Onsager's lower bound for Ir¹¹⁺

The iridium ion Ir¹¹⁺ has 66 electrons and a fixed nucleus, with H = Σᵢ(−½∇ᵢ² − 77/rᵢ) + W (continuum, nonrelativistic, atomic units), where W sums 1/rᵢⱼ over 2145 pairs. Bound its lowest energy E by replacing W with a one-electron potential.

Bounds are rounded outwards (lower ones down, upper ones up). Gaps and percentages come from the printed numbers.

The Hartree–Fock determinant [Kr] 4d¹⁰ 4f¹⁴ 5s² 5p⁴ ³P gives E ≤ −16771. Its repulsion, 5935, is a spherical Hartree energy of 6253 less X = 318 for exchange and self-interaction. Dropping W leaves hydrogenic shells with 2, 8, 18, 32 and 6 electrons, so E ≥ −77²(2/2 + 8/8 + 18/18 + 32/32 + 6/50) ≥ −24428.

Smear each electron into a unit cloud ∝ exp(−|x − xᵢ|²/s²). By Newton's theorem two clouds repel by at most 1/rᵢⱼ, and the 66 clouds minus any screening charge σ have positive Coulomb energy, a square that we drop. If σ is a sum of Gaussians with charges q and radii a,

W ≥ Σᵢu(rᵢ) − D,  u(r) = Σq erf(r/√(a² + s²))/r − 1/(√(2π)s),  D = ΣΣqq′/√(π(a² + a′²)).

The electrons are now independent, so E is at least the sum of the 66 lowest levels of −½∇² − 77/r + u, less D. One Gaussian, with q = 52.3, a = 0.21 and s = 0.061, makes u = 52.3 erf(r/√0.047821)/r − 1/(0.061√(2π)) and D = 52.3²/(0.21√(2π)) ≤ 5196.30. Sturm counts bound the levels from below, per electron: 1s² −2702.13, 2s² −490.43, 2p⁶ −486.94, 3s² −120.83, 3p⁶ −115.25, 3d¹⁰ −102.94, 4s² −45.89, 4p⁶ −42.80, 4d¹⁰ −36.39, 5s² −27.58, 4f¹⁴ −26.76, 5p⁴ −26.27, so E ≥ −12516.68 − 5196.30 ≥ −17713.

Mean radii run from 0.020 to 1.1, so let each electron take, at each r, the allowed s that makes u largest. Each row refits the parameters (the first four rows start from the later ones), and its gap is measured from −16771.

Gaussians in σ | total charge | allowed widths | E ≥ | gap | gap/X | seconds
1 | 52.3 | 0.061 | −17713 | 942 | 2.96 | 0.5
4 | 66 | 0.049 | −17384 | 613 | 1.93 | 0.6
4 | 66.1 | 0.03, 0.098 | −17180 | 409 | 1.29 | 0.8
5 | 65.98 | 0.023, 0.052, 0.13 | −17128 | 357 | 1.12 | 0.8
1 | 50.8 | all | −17533 | 762 | 2.40 | 0.4
2 | 62.4 | all | −17119 | 348 | 1.09 | 0.5
3 | 64.4 | all | −17082 | 311 | 0.978 | 1
4 | 64.9 | all | −17079 | 308 | 0.969 | 2
5 | 65.9 | all | −17077 | 306 | 0.962 | 2

Of the first row's gap, more Gaussians alone remove 35%, free widths alone 19%, and both 68%.

With the single width 0.049, (q, a) = (5.8, 0.06), (16.4, 0.13), (31.3, 0.37), (12.5, 0.77) gives D ≤ 5878.34 and, per electron, the lower bounds 1s² −2645.56, 2s² −456.72, 2p⁶ −447.50, 3s² −114.49, 3p⁶ −107.56, 3d¹⁰ −91.82, 4s² −34.34, 4p⁶ −31.16, 4d¹⁰ −24.71, 5s² −16.69, 4f¹⁴ −16.00, 5p⁴ −15.62, so E ≥ −11504.70 − 5878.34 ≥ −17384.

The last row's (q, a) = (1.7, 0.019), (5.2, 0.052), (15, 0.13), (31.8, 0.36), (12.2, 0.76) gives D ≤ 6186.70 (the unrounded sum of self-energies near 60.7, 207, 690, 1121, 78.1 and cross terms near 180, 219, 169, 30.8, 629, 513, 94.0, 1406, 268, 521). At a few radii, with one term for each Gaussian and the smeared electron's self-energy last, adding the terms as rounded:

r | best s | u(r) | screened charge 77 − ru
0.01 | 0.013 | 78 + 108 + 129 + 100 + 18 − 31 = 402 | 73.0
0.03 | 0.019 | 50 + 96 + 127 + 99 + 18 − 21 = 369 | 65.9
0.1 | 0.039 | 17.0 + 50.5 + 105.4 + 96.6 + 18.0 − 10.2 = 277.3 | 49.3
0.3 | 0.092 | 5.7 + 17.3 + 49.6 + 79.1 + 17.1 − 4.3 = 164.5 | 27.7
1 | 0.33 | 1.70 + 5.20 + 15.00 + 31.68 + 11.13 − 1.21 = 63.50 | 13.5
3 | 1.3 | 0.57 + 1.73 + 4.99 + 10.58 + 4.05 − 0.31 = 21.61 | 12.2

Its lowest levels, beside those of the bare nucleus:

subshell | electrons | −77²/2n² | level ≥ | running sum
1s | 2 | −2965 | −2577.33 | −5154.66
2s | 2 | −741 | −438.28 | −6031.22
2p | 6 | −741 | −422.76 | −8567.78
3s | 2 | −329 | −108.87 | −8785.52
3p | 6 | −329 | −101.30 | −9393.32
3d | 10 | −329 | −86.82 | −10261.52
4s | 2 | −185 | −29.28 | −10320.08
4p | 6 | −185 | −25.96 | −10475.84
4d | 10 | −185 | −19.76 | −10673.44
4f | 14 | −185 | −11.39 | −10832.90
5s | 2 | −119 | −10.31 | −10853.52
5p | 4 | −119 | −9.12 | −10890.00

So E ≥ −10890.00 − 6186.70 ≥ −17077, and the gap of 306 is 1.8% of the upper bound's size and 5.2% of the repulsion. Deleting each Gaussian in turn, without refitting, costs 62, 282, 1025, 1402 and 86.

Evaluating each step in the determinant splits the gap (uncertified):

source | first row | last row
smearing | 388 | 133
square: clouds about their spherical mean | 234 | 170
square: that mean minus σ | 261 | 1
the rest: orbital relaxation, mesh and rounding | 59 | 2

The hole energy, u minus the potential of σ, stands in for exchange. Per electron:

orbital | ⟨r⟩ | s there | exchange | hole energy | ratio
1s | 0.020 | 0.016 | −27.0 | −41.1 | 1.5
2s | 0.083 | 0.034 | −11.1 | −19.3 | 1.7
2p | 0.070 | 0.031 | −11.0 | −21.4 | 1.9
3s | 0.21 | 0.068 | −5.56 | −10.1 | 1.8
3p | 0.20 | 0.065 | −5.42 | −10.6 | 2.0
3d | 0.17 | 0.057 | −5.24 | −11.2 | 2.1
4s | 0.46 | 0.13 | −2.91 | −5.25 | 1.8
4p | 0.47 | 0.13 | −2.75 | −5.26 | 1.9
4d | 0.48 | 0.14 | −2.45 | −5.10 | 2.1
4f | 0.51 | 0.15 | −1.97 | −4.66 | 2.4
5s | 1.0 | 0.33 | −0.908 | −2.12 | 2.3
5p | 1.1 | 0.38 | −0.818 | −2.00 | 2.4

Summed over the determinant's electrons, hole energies overshoot exchange by 28, 79, 100, 84 and 7.2 in shells n = 1, 2, 3, 4 and 5. The gap is 36 times the 5p orbital's binding energy, 8.58, far too coarse for ionization energies.